Ground state of 3 logarithmic charges on the half-line x > −3 beside 2 fixed charges

3 classical unit charges move on the half-line x > −3, with the pair energy −ln|x − x′|. Each also has the energy U(x) = x − (3/2) ln|x + 3| − ln|x|, from a uniform field, a charge 3/2 fixed at −3 and a charge 1 fixed at 0. Find the lowest energy E₀, and how many charges lie on each side of 0.

Bounds, including the cost of any other n, are rounded outwards (lower ones down, upper ones up). Gaps come from the printed bounds.

With the order fixed, and the number n of charges left of 0, every term is convex, so the energy lies above its tangent plane and a stationary point is that sector's minimum. Following Stieltjes, let y = Π(x − x_i). The force on x_i from the other mobile charges is y″/(2y′), and must equal U′ = 1 − (3/2)/(x + 3) − 1/x. So (x² + 3x)y″ + (−2x² − x + 6)y′ vanishes at all 3 zeros of y, and is a multiple of y. The leading power fixes the factor as −6x + λ, with λ still free.

Moving −6xy to the left leaves a tridiagonal eigenvalue problem for λ:
1 ↦ 6x
x ↦ 4x² − x + 6
x² ↦ 2x³ + 18x
x³ ↦ 3x³ + 36x²
The leading minors of λ minus this matrix, by the three-term recursion, are
λ
λ² + λ − 36
λ³ + λ² − 108λ
λ⁴ − 2λ³ − 183λ² + 252λ + 2592

The last has 4 real roots. Each gives a y with a different n, as isolating its zeros in interval arithmetic shows, so every sector is covered. Σx and E use the unrounded zeros.
λ | Σx | zeros | n | E, at least
−12.703 | 7.852 | 0.681, 2.243, 4.928 | 0 | −4.5922
−3.266 | 3.133 | −2.209, 1.338, 4.004 | 1 | −8.1805
4.712 | −0.856 | −2.421, −1.412, 2.977 | 2 | −8.906106
13.257 | −5.129 | −2.544, −1.79, −0.795 | 3 | −6.9814
Each sector attains its E, so −8.906106 ≤ E₀ ≤ −8.906105, with n = 2. Any other n costs at least 0.72 more. For n = 2, y ≈ x³ + 0.8560x² − 7.992x − 10.18.

Cluster bounds, for comparison. Averaging over all subsets of m charges, E is 6/(m(m − 1)) times the mean energy of a subset in the weaker field tU, with t = (m − 1)/2. The same equation gives a subset's minimum. The last column is the gap per pair, relative to the unit coupling.
m | t | best positions | minimum | factor | lower bound | gap
2 | 1/2 | −2.19, 2.867 | −3.36982 | 3 | −10.110 | 40%